Three-index conditions on a few orbitals: quintet ReCl, (10e, 8o)

The bond length is set to 2.21 Å. H is the Coulomb Hamiltonian of 10 electrons in the 8 natural orbitals of a ⁵A₁ CASSCF/def2-SVP (core potential on Re) solution, with 11 inner orbitals (7 a₁, 2 b₁, 2 b₂) kept full. This finite model is defined by its integrals in double precision, and its lower bounds say nothing about the continuum.

Orbitals (C2v labels; main atomic weights):
1 (b₁), 2 (b₂): Cl 3pπ
3 (a₁): σ on Re; Re 6s 53%, Re 5d 43%
4 (b₁), 5 (b₂): Re 5dπ
6 (a₁), 7 (a₂): Re 5dδ
8 (a₁): σ*; Re 5d 44%, Re 6s 22%, non-valence 21%

The determinant Φ with occupations |22211110⟩ and unpaired spins up lies at −536.8733 hartree. E is H's lowest quintet eigenvalue, in millihartree (mEh) from there, and −E will be called the correlation energy. On which orbitals must T1 and T2′ be imposed to mend the DQG lower bound?

Energy bounds are rounded outwards (lower ones down, upper ones up). The gaps and percentages that follow come from the printed numbers.

⟨H⟩ is linear in the one- and two-electron density matrices (the moments), so its minimum under conditions that every state obeys is a lower bound, here certified in interval arithmetic. The minimizing moments are called the optimum. With annihilators a, occupations n = a†a and their total N, ⟨B†B⟩ ≥ 0 for any linear combination B of monomials aa (D), a†a† (Q) or a†a (G). For aaa (T1) or a†aa (T2), the three-electron terms cancel in ⟨B†B + BB†⟩ ≥ 0. T2′ is ⟨B†B + CC†⟩ ≥ 0, where C is of type a†aa and B adds single annihilators to it. With S_z = S = 2, the sum rules are ⟨X(N↑ − 7)⟩ = ⟨X(N↓ − 3)⟩ = ⟨XS₊⟩ = 0 for X = 1 or a†a.

Full CI (111 ⁵A₁ functions) gives a state Ψ with the leading weights |22211110⟩ 0.903, |22111111⟩ 0.065, |22011112⟩ 0.029, |12121111⟩ 0.0013, |21112111⟩ 0.0013 and occupations 1.998, 1.998, 1.874, 1.002, 1.002, 1.000, 1.000, 0.126. Ψ proves E ≤ −20.8231 and is numerically exact, so a lower bound's gap to that is its own slack. DQG gives E ≥ −20.9097 in 0.5 s, a gap of 0.0866 mEh, or 0.42% of the correlation energy.

Restricted to k orbitals, T1 and T2′ are matrices with one row for each operator, or C(2k,3) + 2k C(2k,2) + 2k rows. The DQG optimum, with (uncertified) occupations 1.998, 1.998, 1.874, 1.002, 1.002, 1.000, 1.000, 0.126, violates them by over 10⁻⁵ on 5 of the 28 pairs, 27 of the 56 triples and 56 of the 70 quadruples of orbitals. An eigenvalue is the least value of a condition's mean square over B with coefficients of norm 1. Each line below adds the conditions on one of the most violated sets to DQG, or on all sets of a size at once, as separate matrices.
orbitals | rows | lowest eigenvalue | E ≥ | DQG gap closed
{1,4} | 32 | −0.00006 | −20.9084 | 1.5%
{2,5} | 32 | −0.00006 | −20.9084 | 1.5%
{1,4,8} | 116 | −0.00007 | −20.9082 | 1.7%
{2,5,8} | 116 | −0.00007 | −20.9082 | 1.7%
{1,3,4} | 116 | −0.00007 | −20.9082 | 1.7%
{1,3,4,8} | 288 | −0.00015 | −20.8987 | 13%
{2,3,5,8} | 288 | −0.00015 | −20.8987 | 13%
{1,3,4,6} | 288 | −0.00007 | −20.9076 | 2.4%
{2,3,5,6} | 288 | −0.00007 | −20.9076 | 2.4%
all pairs | 896 | – | −20.9072 | 2.9%
all triples | 6496 | – | −20.9063 | 3.9%

Now grow the best of those quadruples, 1 [Cl 3pπ], 3 [σ on Re], 4 [Re 5dπ] and 8 [σ*], by adding each time the orbital that exposes the lowest eigenvalue. The DQG optimum violates T1 on the set. For B = a₄↓a₄↑a₁↓ (braces are anticommutators), {B†, B} = n₁↓n₄↑n₄↓ + (1−n₁↓)(1−n₄↑)(1−n₄↓) = 1 − n₁↓ − n₄↑ − n₄↓ + n₁↓n₄↑ + n₁↓n₄↓ + n₄↑n₄↓ has the mean 0.00003 in Ψ, but −0.00005 in that optimum.
The DQG optimum violates T2′ on the set. Take B₁ = a†₄↓a₃↓a₃↑, B₂ = a†₄↓a₈↓a₈↑, B₃ = a†₁↓a₈↓a₃↑ and B₄ = a†₁↓a₈↑a₃↓.
rounded mean of | Ψ | DQG
{B₁†, B₁} = n₃↑n₃↓(1−n₄↓) + (1−n₃↑)(1−n₃↓)n₄↓ = n₄↓ + n₃↑n₃↓ − n₃↑n₄↓ − n₃↓n₄↓ | 0.90290 | 0.90321
{B₂†, B₂} = (1−n₄↓)n₈↑n₈↓ + n₄↓(1−n₈↑)(1−n₈↓) | 0.02910 | 0.02933
{B₃†, B₃} = (1−n₁↓)n₃↑n₈↓ + n₁↓(1−n₃↑)(1−n₈↓) | 0.02194 | 0.02159
{B₄†, B₄} = (1−n₁↓)n₃↓n₈↑ + n₁↓(1−n₃↓)(1−n₈↑) | 0.02168 | 0.02135
{B₁†, B₂} = [(1−n₄↓) + n₄↓]a†₃↑a†₃↓a₈↓a₈↑ = a†₃↑a†₃↓a₈↓a₈↑ | −0.16142 | −0.16240
{B₁†, B₃} = −[n₃↑ + (1−n₃↑)]a†₁↓a†₃↓a₈↓a₄↓ = −a†₁↓a†₃↓a₈↓a₄↓ | 0.02318 | 0.02387
{B₁†, B₄} = [n₃↓ + (1−n₃↓)]a†₁↓a†₃↑a₈↑a₄↓ = a†₁↓a†₃↑a₈↑a₄↓ | −0.02585 | −0.02622
{B₂†, B₃} = [n₈↓ + (1−n₈↓)]a†₁↓a†₈↑a₄↓a₃↑ = a†₁↓a†₈↑a₄↓a₃↑ | −0.00481 | −0.00510
{B₂†, B₄} = −[n₈↑ + (1−n₈↑)]a†₁↓a†₈↓a₄↓a₃↓ = −a†₁↓a†₈↓a₄↓a₃↓ | 0.00465 | 0.00471
{B₃†, B₄} = [(1−n₁↓) + n₁↓]a†₃↑a†₈↓a₈↑a₃↓ = a†₃↑a†₈↓a₈↑a₃↓ | 0.01910 | 0.01890
For B = B₁ + 6B₂ + 2B₃ − 2B₄, the last column gives ⟨B†B + BB†⟩ = 0.90321 + 36×0.02933 + 4×0.02159 + 4×0.02135 − 12×0.16240 + 4×0.02387 + 4×0.02622 − 24×0.00510 − 24×0.00471 − 8×0.01890 = −0.00423, against 0.00422 in Ψ. With 288 rows on {1,3,4,8} (0.8 s), E ≥ −20.8987: 13% of the DQG gap is closed.

Adding orbital 2, 5, 6 or 7 would expose an eigenvalue of −0.00006, −0.00006, −0.00006 or −0.00002, so 6 [Re 5dδ] is next. With 580 rows on {1,3,4,6,8} (1.2 s), E ≥ −20.8938: 18% of the DQG gap is closed.

Adding orbital 2, 5 or 7 would expose an eigenvalue of −0.00007, −0.00007 or −0.00002, so 2 [Cl 3pπ] is next. The previous optimum violates T1 on the enlarged set. Take B₁ = a₈↓a₈↑a₆↓, B₂ = a₆↓a₂↓a₂↑, B₃ = a₆↓a₁↓a₁↑ and B₄ = a₈↓a₆↑a₃↓, with {B₂†, B₄} = {B₃†, B₄} = 0.
rounded mean of | Ψ | optimum
{B₁†, B₁} = n₆↓n₈↑n₈↓ + (1−n₆↓)(1−n₈↑)(1−n₈↓) = 1 − n₆↓ − n₈↑ − n₈↓ + n₆↓n₈↑ + n₆↓n₈↓ + n₈↑n₈↓ | 0.903012 | 0.903210
{B₂†, B₂} = n₂↑n₂↓n₆↓ + (1−n₂↑)(1−n₂↓)(1−n₆↓) | 0.010631 | 0.010778
{B₃†, B₃} = n₁↑n₁↓n₆↓ + (1−n₁↑)(1−n₁↓)(1−n₆↓) | 0.010631 | 0.010776
{B₄†, B₄} = n₃↓n₆↑n₈↓ + (1−n₃↓)(1−n₆↑)(1−n₈↓) | 0.010646 | 0.010735
{B₁†, B₂} = [n₆↓ + (1−n₆↓)]a†₈↑a†₈↓a₂↓a₂↑ = a†₈↑a†₈↓a₂↓a₂↑ | −0.003226 | −0.003426
{B₁†, B₃} = [n₆↓ + (1−n₆↓)]a†₈↑a†₈↓a₁↓a₁↑ = a†₈↑a†₈↓a₁↓a₁↑ | −0.003226 | −0.003234
{B₁†, B₄} = [n₈↓ + (1−n₈↓)]a†₆↓a†₈↑a₆↑a₃↓ = a†₆↓a†₈↑a₆↑a₃↓ | 0.097887 | 0.098372
{B₂†, B₃} = [n₆↓ + (1−n₆↓)]a†₂↑a†₂↓a₁↓a₁↑ = a†₂↑a†₂↓a₁↓a₁↑ | 0.000011 | 0.000012
For B = 6B₁ + 2B₂ + 2B₃ − 55B₄, the last column gives ⟨B†B + BB†⟩ = 36×0.903210 + 4×0.010778 + 4×0.010776 + 3025×0.010735 − 24×0.003426 − 24×0.003234 − 660×0.098372 + 8×0.000012 = −0.010113, against 0.037450 in Ψ. With 1,024 rows on {1,2,3,4,6,8} (1.6 s), E ≥ −20.8881: 25% of the DQG gap is closed.

Adding orbital 5 or 7 would expose an eigenvalue of −0.00029 or −0.00005, so 5 [Re 5dπ] is next. With 1,652 rows on {1,2,3,4,5,6,8} (3.3 s), E ≥ −20.8509: 68% of the DQG gap is closed.

Orbital 7 [Re 5dδ] comes last. With 2,496 rows on {1,2,3,4,5,6,7,8} (7.6 s), E ≥ −20.8277: 95% of the DQG gap is closed, and 0.0046 mEh (0.022% of the correlation energy) is left.

So 7 of the 8 orbitals, with 66% of the rows, bring 72% of what all 8 gain.